Tsirelson's bound for a Bell operator with 5 + 5 observables

Hermitian operators Aᵢ on one system and Bⱼ on another all square to 1. Let E₀ be the least mean of H over all such operators and all states. Does the bound for numbers ±1 still hold?
  (a) H = A₁(B₁ + B₂) + A₂(B₁ − B₂ − B₃ − B₄) + A₃(B₁ + B₅) + A₄(B₂ − B₃ − B₅) + A₅(B₂ − B₄)
  (b) H = A₁(B₁ + B₂) + A₂(2B₁ + B₂ − 2B₃ + 2B₄) + A₃(B₁ − B₅) + A₄(B₂ − 2B₃ + B₅) + A₅(2B₂ + B₄)
  (c) H = A₁(B₁ + B₂) + A₂(B₁ − B₂ − B₃ − B₄) + A₃(B₁ − B₅) + A₄(B₂ − B₃ − B₅) + A₅(B₂ + B₄)

Bounds are rounded outwards (lower ones down, upper ones up). Percentages come from the rounded numbers as printed.

(a) Write H = Σ AᵢCᵢ. With numbers ±1, the best A's give −Σ|Cᵢ|, and B₁ = 1 loses nothing. The signs of the B's give Σ|Cᵢ| = 7 for +++++, 5 for ++++−, 7 for +++−+, 5 for +++−−, 5 for ++−++, 5 for ++−+−, 9 for ++−−+, 9 for ++−−−, 7 for +−+++, 3 for +−++−, 7 for +−+−+, 3 for +−+−−, 7 for +−−++, 5 for +−−+−, 7 for +−−−+, 5 for +−−−−. So classically H ≥ −9.

For operators, with braces for anticommutators,
  C₁² = 2 + {B₁, B₂}
  C₂² = 4 − {B₁, B₂} − {B₁, B₃} − {B₁, B₄} + {B₂, B₃} + {B₂, B₄} + {B₃, B₄}
  C₃² = 2 + {B₁, B₅}
  C₄² = 3 − {B₂, B₃} − {B₂, B₅} + {B₃, B₅}
  C₅² = 2 − {B₂, B₄}
Weights are chosen roughly in proportion to 1/√⟨Cᵢ²⟩ at a numerical minimum of ⟨H⟩. The anticommutators cancel or fit into squares: W = 3C₁² + 2C₂² + 3C₃² + 2C₄² + 3C₅² = 32 + {B₁, B₂} − 2{B₁, B₃} − 2{B₁, B₄} + 3{B₁, B₅} − {B₂, B₄} − 2{B₂, B₅} + 2{B₃, B₄} + 2{B₃, B₅} = 52 − [(1/3)(−B₁ + 3B₂ + B₄ + 2B₅)² + (1/5)(2B₁ + 5B₃ − 2B₄ − 2B₅)² + (1/195)(−23B₁ − 22B₄ + 13B₅)² + (1/65)(7B₁ + 5B₄)² + (2/5)B₁²] ≤ 52. As ⟨AᵢCᵢ⟩² ≤ ⟨Cᵢ²⟩, Cauchy–Schwarz gives ⟨H⟩² ≤ (1/3 + 1/2 + 1/3 + 1/2 + 1/3)·52 = 104, and E₀ ≥ −2√26 ≥ −10.1981.

In a singlet, spin components along unit vectors a and b have the mean product −a·b, so an Aᵢ along Cᵢ gives minus its length. With Pauli matrices Z and X, take B₁ = Z, B₂ = (5/13)Z + (12/13)X, B₃ = −(4/5)Z − (3/5)X, B₄ = −(12/13)Z − (5/13)X, B₅ = (5/13)Z − (12/13)X. Then
  C₁ = (18/13)Z + (12/13)X, of length 6√13/13
  C₂ = (152/65)Z + (4/65)X, of length 68√5/65
  C₃ = (18/13)Z − (12/13)X, of length 6√13/13
  C₄ = (4/5)Z + (159/65)X, of length √27985/65
  C₅ = (17/13)Z + (17/13)X, of length 17√2/13
and ⟨H⟩ ≤ −10.0904, which breaks the classical bound.

Hence −10.1981 ≤ E₀ ≤ −10.0904, a gap of 9.9% of the trial state's violation of the classical bound (10.0904 − 9 = 1.0904).

(b) The signs of the B's give Σ|Cᵢ| = 8 for +++++, 12 for ++++−, 4 for +++−+, 8 for +++−−, 16 for ++−++, 16 for ++−+−, 10 for ++−−+, 10 for ++−−−, 4 for +−+++, 8 for +−++−, 8 for +−+−+, 12 for +−+−−, 8 for +−−++, 8 for +−−+−, 6 for +−−−+, 6 for +−−−−. So classically H ≥ −16.

For operators,
  C₁² = 2 + {B₁, B₂}
  C₂² = 13 + 2{B₁, B₂} − 4{B₁, B₃} + 4{B₁, B₄} − 2{B₂, B₃} + 2{B₂, B₄} − 4{B₃, B₄}
  C₃² = 2 − {B₁, B₅}
  C₄² = 6 − 2{B₂, B₃} + {B₂, B₅} − 2{B₃, B₅}
  C₅² = 5 + 2{B₂, B₄}
Then W = 3C₁² + C₂² + 5C₃² + 2C₄² + 2C₅² = 51 + 5{B₁, B₂} − 4{B₁, B₃} + 4{B₁, B₄} − 5{B₁, B₅} − 6{B₂, B₃} + 6{B₂, B₄} + 2{B₂, B₅} − 4{B₃, B₄} − 4{B₃, B₅} = 113 − [(1/3)(5B₁ − 2B₂ + 4B₃ + 3B₅)² + (2/7)(−2B₁ − 3B₂ + 2B₃ + 7B₄)² + (1/672)(32B₁ − 71B₂ − 32B₃)² + (1/8)(7B₂ + 8B₃)² + (15/32)B₂²] ≤ 113. So ⟨H⟩² ≤ (1/3 + 1 + 1/5 + 1/2 + 1/2)·113 = 4294/15, and E₀ ≥ −16.9195.

Take B₁ = Z, B₂ = (12/13)Z + (5/13)X, B₃ = −(4/5)Z − (3/5)X, B₄ = (12/13)Z + (5/13)X, B₅ = X. Then
  C₁ = (25/13)Z + (5/13)X, of length 5√26/13
  C₂ = (414/65)Z + (153/65)X, of length 9√2405/65
  C₃ = Z − X, of length √2
  C₄ = (164/65)Z + (168/65)X, of length 4√3445/65
  C₅ = (36/13)Z + (15/13)X, of length 3
and ⟨H⟩ ≤ −16.7775, which breaks the classical bound.

Hence −16.9195 ≤ E₀ ≤ −16.7775, a gap of 18% of the trial state's violation of the classical bound (16.7775 − 16 = 0.7775).

(c) The signs of the B's give Σ|Cᵢ| = 7 for +++++, 9 for ++++−, 3 for +++−+, 5 for +++−−, 5 for ++−++, 9 for ++−+−, 5 for ++−−+, 9 for ++−−−, 3 for +−+++, 3 for +−++−, 7 for +−+−+, 7 for +−+−−, 3 for +−−++, 5 for +−−+−, 7 for +−−−+, 9 for +−−−−. So classically H ≥ −9.

For operators,
  C₁² = 2 + {B₁, B₂}
  C₂² = 4 − {B₁, B₂} − {B₁, B₃} − {B₁, B₄} + {B₂, B₃} + {B₂, B₄} + {B₃, B₄}
  C₃² = 2 − {B₁, B₅}
  C₄² = 3 − {B₂, B₃} − {B₂, B₅} + {B₃, B₅}
  C₅² = 2 + {B₂, B₄}
Then W = 6C₁² + 3C₂² + 5C₃² + 4C₄² + 5C₅² = 56 + 3{B₁, B₂} − 3{B₁, B₃} − 3{B₁, B₄} − 5{B₁, B₅} − {B₂, B₃} + 8{B₂, B₄} − 4{B₂, B₅} + 3{B₃, B₄} + 4{B₃, B₅} = 104 − [(1/7)(3B₁ − 8B₂ − 3B₃ + 7B₄)² + (1/12)(5B₁ + 4B₂ − 4B₃ + 12B₅)² + (1/231)(−26B₁ + 11B₂ − 23B₃)² + (1/374)(37B₁ + 34B₃)² + (3/68)B₁²] ≤ 104. So ⟨H⟩² ≤ (1/6 + 1/3 + 1/5 + 1/4 + 1/5)·104 = 598/5, and E₀ ≥ −10.9362.

Take B₁ = Z, B₂ = (5/13)Z + (12/13)X, B₃ = −Z, B₄ = −(5/13)Z + (12/13)X, B₅ = −(12/13)Z − (5/13)X. Then
  C₁ = (18/13)Z + (12/13)X, of length 6√13/13
  C₂ = 2Z − (24/13)X, of length 2√313/13
  C₃ = (25/13)Z + (5/13)X, of length 5√26/13
  C₄ = (30/13)Z + (17/13)X, of length √1189/13
  C₅ = (24/13)X, of length 24/13
and ⟨H⟩ ≤ −10.8456, which breaks the classical bound.

Hence −10.9362 ≤ E₀ ≤ −10.8456, a gap of 4.9% of the trial state's violation of the classical bound (10.8456 − 9 = 1.8456).